Is there a gap in a four-state chain with the moves 03 ↔ 33 and 12 ↔ 21?

Each site of an infinite chain has the states |0⟩, |1⟩, |2⟩, |3⟩, and H = Σhᵢ, where hᵢ acts on 2 consecutive sites as P₁ + P₂, with orthogonal projectors on
P₁: 2|03⟩ − |33⟩
P₂: |12⟩ − 2|21⟩
Bound Δ, the infimum of the positive spectrum over all finite defects and domain walls between zero-energy states.

All bounds are rounded outwards (lower ones down, upper ones up). The percentage width comes from the printed bounds, as does the percentage after “at least”, which is rounded down.

The moves conserve the counts N(1) and N(2). Up to period 3, the repeating patterns on which no term acts are 0, 1, 2, 01, 02, 13, 23, 001, 002, 011, 013, 022, 023, 113 and 223.

Upper bounds. H maps a finite defect in such patterns only to other shapes and positions of it, and any positive level among these is at least Δ (z is the Bloch phase per step, tried at ±1). A search of hundreds of defects for low levels gave these examples:
- …000 12 000… and …000 21 000… form a closed class, which stays in place. On it 5H = [[1,−2], [−2,4]]. Here there is 1 zero mode, and the next level is 1.
- …000 112 000…, …000 121 000… and …000 211 000… form a closed class, which stays in place. On it 5H = [[1,−2,0], [−2,5,−2], [0,−2,4]]. Here there is 1 zero mode, and the next level is 3/5.
- …111 2 111… only hops, in steps of 1. On it 5H = 5 − 2z − 2z⁻¹. At z = 1 this is 1/5.

On 3 sites, h₁+h₂ splits the strings on which it acts into connected classes:
003 033 303 333: [[4,−2,0,0], [−2,5,0,−2], [0,0,4,−2], [0,−2,−2,2]]/5, characteristic polynomial x(x − 1)(5x² − 10x + 4), eigenvalues 0, (5 − √5)/5, 1, (5 + √5)/5
012 021 (and 8 more with this spectrum): [[1,−2], [−2,4]]/5, eigenvalues 0, 1
112 121 211 (and 1 more with this spectrum): [[1,−2,0], [−2,5,−2], [0,−2,4]]/5, eigenvalues 0, 3/5, 7/5

A short certificate, checked exactly, is M = {h₁,h₂} + ΣᵢΣ_P aᵢ(P) Pᵢ ≥ 0, where h = ΣP:
projector | a₁, a₂ | 1 − Σa
P₁ | 0.45, 0.45 | 0.1
P₂ | 0.4, 0.5 | 0.1
The anticommutators have total weight 1 at distance 1, as in H², and farther terms commute and have products ≥ 0. So the translates of M add up to at most H² − 0.1H, and Δ ≥ 0.1. On each class of connected states on which a term acts, M is
003 033 303 333: [[36,−50,0,16], [−50,77,16,−34], [0,16,36,−26], [16,−34,−26,26]]/100, characteristic polynomial x(20x − 9)(500x² − 650x + 1), eigenvalues 0, (65 − 29√5)/100, 9/20, (65 + 29√5)/100
012 021 (and 1 more with this spectrum): [[1,−2], [−2,4]]/10, eigenvalues 0, 1/2
030 330 (and 4 more with this spectrum): [[36,−18], [−18,9]]/100, eigenvalues 0, 9/20
112 121 211 (and 1 more with this spectrum): [[5,−14,8], [−14,40,−24], [8,−24,16]]/50, characteristic polynomial x(1250x² − 1525x + 42), eigenvalues 0, 0.0282, 1.19
120 210 (and 1 more with this spectrum): [[2,−4], [−4,8]]/25, eigenvalues 0, 2/5

Lower bounds. Let εₘ be the least nonzero level of m consecutive terms with open ends. Terms more than 1 apart commute, so their products are ≥ 0, and ‖h‖ ≤ 1. Squaring the block and adding its translates, as Knabe did, then gives Δ ≥ (mεₘ − 1)/(m − 1). Gosset and Mozgunov's weights j(m + 1 − j) on the terms give (35/32)(ε₅ − 1/7) at m = 5. More flexibly, a semidefinite program makes Σᵢⱼhᵢhⱼ/(m − |i − j|) − γΣhᵢ/m + Y⊗1 − 1⊗Y ≥ 0 on the block, where Y acts on the excited states of m − 1 terms, within each class of strings that they connect. Over all translates Y cancels and only distant products are missing, so H² ≥ γH and Δ ≥ γ.
m | largest matrix | εₘ ≥ | in the class of | Knabe | Gosset–Mozgunov | unknowns in Y | γ | seconds
2 | 4 | 0.5527 | 003 | 0.1054 | 0.1054 | 2 | 0.1055 | 0.02
3 | 8 | 0.4086 | 0003 | 0.1129 | 0.150 | 21 | 0.199999 | 0.1
4 | 16 | 0.3472 | 00003 | 0.1296 | 0.175 | – | not run | 0.03
5 | 32 | 0.3071 | 111112 | 0.133 | 0.179 | – | not run | 0.2

What mattered at m = 3. Each version of that inequality is limited by a worst block state (uncertified), whose products at distance 0, 1, … add up to about the best γ, in units of its energy. With Y = 0 it has 24.5, 51.0, 24.5% of its energy on successive terms, whereas Y forces equal shares.
version | % of its energy in the leading parts of h | products by distance | γ
Y = 0 | P₁: 100 | 1.000, −0.891, 0.018 | 0.127
no products beyond distance 1 | P₁: 100 | 1.000, −0.894 | 0.1055
full | P₂: 100 | 1.000, −0.800, ≈0 | 0.199999

So 0.199999 ≤ Δ ≤ 1/5, a width of under 0.001% of the upper bound. The level ε₅ exceeds Δ by at least 53%.